Weighted clusters for the spin-1/2 Heisenberg model on a modulated dice lattice, J = (1, 0.8, 0.6, 0.3)

Spins 1/2 sit on an infinite dice lattice with a periodic pattern of couplings. Its 2D cell has six sites (A, B, C1, C2, D1, D2), and C1(−1,0) is C1 shifted by (−1,0) cells. Each cell's twelve bonds form four symmetry classes:
class 1, J₁ = 1: A–C1, A–C2 (making three-site paths)
class 2, J₂ = 0.8: B–C1, B–C1(−1,0), B–C2(0,1), B–C2(−1,1) (making one-dimensional strands)
class 3, J₃ = 0.6: A–D1, A–D1(1,0), A–D2, A–D2(1,0) (making one-dimensional strands)
class 4, J₄ = 0.3: B–D1, B–D2(0,1) (making three-site paths)
H = Σ J Sᵢ·Sⱼ counts each bond once, with ħ = 1. Bound the ground-state energy per site, e.

Bounds are rounded outwards (lower ones down, upper ones up). Unless stated otherwise, gaps and percentages come from the printed numbers.

Let c₁, c₂, c₃, c₄ be the means of ⟨S·S⟩ over each class. Then e = (1/3)c₁ + (8/15)c₂ + 0.4 c₃ + 0.1 c₄. Adding angular momenta shows 2c₁ + 2c₃ ≥ −3/2 on a four-arm star (A, C1, C2, D1, D2), 4c₂ ≥ −3/2 on a four-arm star (B, C1, C1(−1,0), C2(0,1), C2(−1,1)), 2c₁ + 4c₃ ≥ −2 on a six-arm star (A, C1, C2, D1, D2, D1(1,0), D2(1,0)) and 4c₂ + 2c₄ ≥ −2 on a six-arm star (B, C1, D1, C1(−1,0), C2(0,1), D2(0,1), C2(−1,1)). Multiplying by 2/15, 1/12, 1/30 and 0.05 and summing gives e ≥ −0.4917.

Any state bounds e from above. These repeat a unit along the given cell vectors, perhaps with commuting or disjoint gates on top, so that interval arithmetic can evaluate them on the infinite lattice.
optimized unit | repeated by | e ≤
six unentangled spins | (1,0) (0,1) | −0.3416
six spins with 12 commuting gates exp(−iθSᶻSᶻ), one a bond, in local axes | (1,0) (0,1) | −0.4315
one 12-site cluster | (1,1) (1,−1) | −0.4134
one 12-site cluster joined by three 4-site gates | (1,1) (1,−1) | −0.4388

For Anderson's cluster bound, spread one cell's total couplings, 2 for c₁, 3.2 for c₂, 2.4 for c₃ and 0.6 for c₄, over the matching terms in a cluster, to make an operator W. Averaged over its symmetry copies, ⟨W⟩ = 6e in the ground state, so e ≥ λ/6 for its lowest eigenvalue λ. The weights can be tuned, and other terms added with weights that cancel over equivalent places, since neither changes that average. These are six of 50 clusters tried with tuned weights, each the best trade-off of bound and simplicity in its size range, except V, picked as a weaker contrast:
I, a square with two of its ten neighbours: A, C1, B, D1, D2, C1(−1,0)
II, a square with four of its ten neighbours: A, C1, B, D1, D1(1,0), B(1,0), C2(0,1), D2
III, a hexagon with five of its 13 neighbours: A, D1, B, C2(0,1), B(1,0), D1(1,0), C1, C2, A(0,1), D2, D2(1,0)
IV, C1 with its three neighbours and nine further sites: C1, A, B, B(1,0), C2(0,1), D1, D1(1,0), D2, D2(1,0), C1(1,0), C1(−1,0), C2(1,1), C2(−1,1)
V, B with its six neighbours and six further sites: B, D1, D2(0,1), C1, C1(−1,0), C2(0,1), C2(−1,1), B(1,0), B(−1,0), A, A(−1,0), A(0,1), A(−1,1)
VI, C1 with its three neighbours and ten further sites: C1, A, B, B(1,0), C2(0,1), C2, D1, D1(1,0), D2, D2(1,0), C1(1,0), C1(−1,0), C2(1,1), C2(−1,1)

The table has certified lower bounds on e, with the number of free weights in brackets. The gap is from a row's best bound to the best trial state's energy, relative to that energy's magnitude, 0.4388.
cluster | sites | bonds by class | equal weights | tuned weights | added pair terms | added four-site terms | gap | seconds
I | 6 | 1+2+2+1 | −0.5752 | −0.5694 (2) | −0.5689 (4) | −0.5687 (10) | 30% | <0.1
II | 8 | 1+4+3+2 | −0.5367 | −0.5245 (6) | −0.5245 (10) | −0.5245 (58) | 20% | 0.2
III | 11 | 3+4+4+2 | −0.5024 | −0.4942 (4) | −0.4889 (9) | −0.4888 (43) | 11% | 0.7
IV | 13 | 1+8+4+2 | −0.5007 | −0.4877 (4) | −0.4802 (14) | not run | 9.4% | 1
V | 13 | 4+8+4+2 | −0.5393 | −0.5317 (1) | −0.5314 (2) | not run | 21% | 0.5
VI | 14 | 2+8+4+2 | −0.4633 | −0.4601 (5) | −0.4545 (17) | not run | 3.6% | 3
On VI, tuned weights close 13% of the gap from −0.4633 and added pair terms 23%. The 11 sites of III beat the 13 of V by 0.0426.

Number the sites of VI from 1 to 14. Each row's terms share its weight evenly.
for | terms | equal weight | mean in a ground state of that W | tuned weight
c₁ | 1–2 | 1 | −0.364 | 1.15
c₁ | 2–6 | 1 | −0.410 | 0.85
c₂ | 1–3, 1–4 | 0.8 | −0.292 | 1.2
c₂ | 3–5, 4–5 | 0.8 | −0.344 | 0.7
c₂ | 3–12, 4–11 | 0.8 | −0.383 | 0.65
c₂ | 3–14, 4–13 | 0.8 | −0.383 | 0.65
c₃ | 2–7, 2–8 | 1.2 | −0.291 | 1.21
c₃ | 2–9, 2–10 | 1.2 | −0.296 | 1.19
c₄ | 3–7, 4–8 | 0.6 | −0.298 | 0.6
Equal weights let c₂ be −0.383 on 3–14 but −0.292 on the equivalent 1–3. Tuning gives these two terms the weights 0.33 and 0.60, and both means become −0.345 in a mixture of the tuned W's lowest states. For total Sᶻ = 2, 3, 4, 5, 6, W's lowest levels are −2.7602, −2.7602, −2.7602, −1.8192, −0.6298, and no other sector goes below the least of them. With these rounded weights, interval Cholesky factorization proves W ≥ −2.7602, so e ≥ −0.4601.

That optimum still tells apart operators that the lattice makes equivalent. Added terms equalize the sets (a), (b) and (c) in turn, each the best of up to four tried, using four of the twelve further free weights.
set | added terms | mean just before its turn | weight
(a) | S·S on 1–9, 1–10 | 0.216 | −0.9
(a) | S·S on 6–7, 6–8 | 0.242 | 0.57
(a) | S·S on 9–12, 10–11 | 0.234 | 0.33
(b) | S·S on 1–11, 1–12 | 0.213 | −0.34
(b) | S·S on 5–13, 5–14 | 0.239 | 0.34
(c) | S·S on 7–8 | 0.236 | −0.31
(c) | S·S on 9–10 | 0.250 | 0.31
The nine earlier weights are now 1.18, 0.82, 1.38, 0.62, 0.56, 0.64, 1.28, 1.12, 0.6. With this rounding, W ≥ −2.7363, so e ≥ −0.4561, a gain of 0.004. With unrounded weights, the three steps bring 56%, 31% and 13% of the gain. The table's −0.4545 comes from a separate certificate, with all 17 free weights tuned to seven decimals.

The best lower bound is the table's entry for VI with added pair terms, whose certificate isn't printed. So −0.4545 ≤ e ≤ −0.4388, which is 0.0972 to 0.1129 below the unentangled state's −0.3416. Quantum Monte Carlo on 960 sites at temperature 1/40 gives an uncertified −0.4428 ± 0.0001, 75% of the way from the lower bound to the upper.
uncertified mean | optimum of cluster VI | best trial state | difference × coefficient in e
c₁ | −0.3580 | −0.3463 | 0.0039
c₂ | −0.3374 | −0.3341 | 0.0018
c₃ | −0.3075 | −0.3058 | 0.0007
c₄ | −0.3222 | −0.2292 | 0.0093
The last column adds up to 0.0157, which is cluster VI's gap.

Retuning cluster IV, without added terms, at other values of J₄ gives these bounds, beside its uncertified means:
J₄ | e ≥ | c₁ | c₂ | c₃ | c₄
−0.3 | −0.4406 | −0.45 | −0.34 | −0.29 | −0.10
−0.1 | −0.4501 | −0.47 | −0.35 | −0.29 | −0.19
0.1 | −0.4657 | −0.49 | −0.34 | −0.29 | −0.28
0.5 | −0.5154 | −0.53 | −0.29 | −0.26 | −0.45
0.7 | −0.5479 | −0.56 | −0.27 | −0.25 | −0.52
1.1 | −0.6231 | −0.60 | −0.22 | −0.22 | −0.60
Used as a trial state at another J₄, the original ground state has energy e + ((1/3)c₄)(J₄ − 0.3), which can't be below that row's bound. Since e ≤ −0.4388, J₄ = 1.1 gives c₄ ≥ (−0.6231 + 0.4388)/(4/15) ≥ −0.692 and J₄ = −0.3 gives c₄ ≤ (−0.4406 + 0.4388)/(−0.2) ≤ 0.009.